Cutting dibenz[a,j]anthracene into fragments: lower bounds in the Hubbard model

The molecule is C₂₂H₁₄, with the SMILES c1ccc2c(c1)ccc1cc3ccc4ccccc4c3cc12. Its 22 carbons, numbered in that order, have one π orbital each, and the 26 bonds are 1–2–3–4–5–6, 7–8–…–22, 1–6, 4–22, 5–7, 9–22, 11–20 and 14–19. The Hamiltonian is H = −t Σ hᵢⱼ + U Σ nᵢ↑nᵢ↓, where hᵢⱼ = Σσ (c†ᵢσ cⱼσ + h.c.) hops along a bond. Here t = 1 and U = 8, so energies are in units of t.

We bound E₀, the lowest energy of this finite lattice model with 22 π electrons, using interacting pieces of at most six atoms.

Bounds are rounded outwards (lower ones down, upper ones up, after a tiny safety margin that can shift even round values). Gaps and percentages come from the printed numbers.

From above, the best determinant found, which breaks spin symmetry with |n↑ − n↓| up to 0.94, gives −6.357 and a matrix-product state of bond dimension 300 gives E₀ ≤ −8.185, with a hopping energy of −15.7. For a lower bound, put xᵢ = nᵢ − 1 and qᵢ = xᵢ²/2. Since Σxᵢ = 0, the on-site terms equal 8Σqᵢ. If H is cut into pieces, E₀ is at least the sum of their lowest eigenvalues, each taken over all electron numbers N and spins S (Anderson's bound).

Start with the stars (an atom and its neighbours). Each term is shared equally among those of the 22 pieces that contain it. Like pieces share a row.

piece | how many | N, S | energy ≥
−(1/2)(h₁₂ + h₂₃) + (8/3)(q₁ + q₂ + q₃) | 4 | 3, 1/2 | −0.49876
−(1/2)(h₁₆ + h₅₆) + (8/3)(q₁ + q₆) + 2q₅ | 8 | 3, 1/2 | −0.52816
−(1/2)(h₃₄ + h₄₅ + h₄,₂₂) + (8/3)q₃ + 2(q₄ + q₅ + q₂₂) | 4 | 4, 1 | −0.78437
−(1/2)(h₄₅ + h₅₆ + h₅₇) + 2(q₄ + q₅) + (8/3)(q₆ + q₇) | 4 | 4, 1 | −0.75453
−(1/2)(h₉,₁₀ + h₁₀,₁₁) + 2(q₉ + q₁₁) + (8/3)q₁₀ | 2 | 3, 1/2 | −0.55670

So E₀ ≥ −4×0.49876 − 8×0.52816 − 4×0.78437 − 4×0.75453 − 2×0.55670 = −13.48932. The pieces' ground states disagree: ⟨h₃₄⟩ is 0.78 in {3, 4, 5, 22} but 1.03 in {2, 3, 4} (the symmetry-averaged trial state has 0.60), and ⟨q₂₀⟩ is 0.049 in {20, 21, 22} but 0.115 in {11, 19, 20, 21} (the trial state has 0.050). Moving a little of a term to the piece where it contributes the higher energy raises the sum.

The next table tunes the shares, then adds a free-electron piece that spans the whole graph (its minimum is −Σ|one-electron levels|), and then lets overlapping pieces trade terms Sᵢ·Sⱼ, xᵢxⱼ and longer hops that cancel in the sum.

pieces | how many | atoms in each | equal | tuned | free piece | trades | gap/hopping energy | seconds
bonds | 26 | 2 | −24.30 | −24.12 | −21.47 | −21.47 | 85% | 1.0
stars | 22 | 3–4 | −13.49 | −10.53 | −10.53 | −10.48 | 15% | 2.5
connected triples | 38 | 3 | −15.06 | −12.60 | −12.60 | −12.56 | 28% | 4.0
hexagons | 5 | 6 | −11.14 | −11.00 | −11.00 | −10.97 | 18% | 5.6
connected sets of four | 64 | 4 | −14.51 | −10.12 | −10.12 | −9.76 | 10% | 30
bonds with all their neighbours | 26 | 4–6 | −12.77 | −9.57 | −9.57 | −9.29 | 7.0% | 33

For the bonds with all their neighbours, the three steps remove 70%, 0% and 6% of the equal shares' gap. The stars end above the hexagons, although the latter have up to six atoms.

Here is a whole certificate on the bonds with all their neighbours, with the shares from the column “tuned” rounded. Copies are images under the twofold symmetry of H. A piece's slack is its mean in the symmetry-averaged trial state less its bound.

piece | copies | N, S | energy ≥ | slack
−0.3h₁₂ − 0.54h₂₃ − 0.21h₃₄ + 0.42q₁ + 4.36q₂ + 3.5q₃ − 0.09q₄ | 2 | 3, 1/2 or 5, 1/2 | −0.406 | 0.044
−0.34h₁₂ − 0.16h₁₆ − 0.2h₂₃ + 2.37q₁ + 2.77q₂ + 0.22q₃ + 0.06q₆ | 2 | 4, 0 | −0.273 | 0.028
−0.36h₁₂ − 0.68h₁₆ − 0.29h₅₆ + 5.03q₁ + 0.56q₂ − 0.12q₅ + 4.79q₆ | 2 | 4, 0 | −0.519 | 0.056
−0.16h₁₆ − 0.12h₄₅ − 0.29h₅₆ − 0.13h₅₇ + 0.18q₁ + 0.02q₄ + 1.89q₅ + 2.34q₆ + 0.2q₇ | 2 | 5, 1/2 | −0.256 | 0.037
−0.26h₂₃ − 0.52h₃₄ − 0.25h₄₅ − 0.22h₄,₂₂ + 0.31q₂ + 3.9q₃ + 3.75q₄ + 0.21q₅ + 0.07q₂₂ | 2 | 5, 1/2 | −0.451 | 0.070
−0.01(h₃₄ + h₄,₂₂ + h₅₆ + h₅₇) − 0.03h₄₅ + 0.02(q₃ + q₆) + 0.19(q₄ + q₅) + 0.01q₇ | 2 | 6, 0 | −0.025 | 0.006
−0.26h₃₄ − 0.25h₄₅ − 0.52h₄,₂₂ − 0.22h₉,₂₂ − 0.29h₂₁,₂₂ + 0.36q₃ + 4q₄ + 0.16q₅ − 0.05q₉ + 0.56q₂₁ + 3.87q₂₂ | 2 | 6, 0 | −0.536 | 0.104
−0.35h₄₅ − 0.41h₅₆ − 0.86h₅₇ − 0.52h₇₈ − 0.07q₄ + 5.67q₅ + 0.79q₆ + 7.2q₇ + 0.72q₈ | 2 | 5, 1/2 | −0.781 | 0.111
−0.01h₉,₂₂ + 0.03q₉ + 0.01q₂₁ + 0.04q₂₂ | 2 | 3, 1/2 | −0.010 | 0.008
−0.25h₄,₂₂ − 0.26h₉,₂₂ − 0.2h₂₀,₂₁ − 0.51h₂₁,₂₂ + 0.2q₄ + 0.18q₉ + 0.04q₂₀ + 3.43q₂₁ + 3.87q₂₂ | 2 | 5, 1/2 | −0.447 | 0.079
0.01(q₇ + q₈) | 2 | 2, 0 or 2, 1 | −0.001 | 0.002
−0.48h₇₈ − 0.81h₈₉ − 0.42h₉,₁₀ − 0.33h₉,₂₂ + 0.58q₇ + 6.98q₈ + 5.22q₉ + 0.92q₁₀ − 0.06q₂₂ | 2 | 5, 1/2 | −0.747 | 0.105
−0.19h₈₉ − 0.4h₉,₁₀ − 0.18(h₉,₂₂ + h₁₀,₁₁) + 0.29q₈ + 2.64q₉ + 3.08q₁₀ − 0.02q₁₁ + 0.17q₂₂ | 2 | 5, 1/2 | −0.349 | 0.058

So E₀ ≥ −2×0.406 − 2×0.273 − 2×0.519 − 2×0.256 − 2×0.451 − 2×0.025 − 2×0.536 − 2×0.781 − 2×0.010 − 2×0.447 − 2×0.001 − 2×0.747 − 2×0.349 = −9.602. The slacks of all copies add up to 1.416, which is this certificate's gap up to rounding, and 16% of that lies in the piece on {4, 5, 6, 7, 8} and its image. The best entry in the table of all the cuts gives −9.29 ≤ E₀ ≤ −8.185.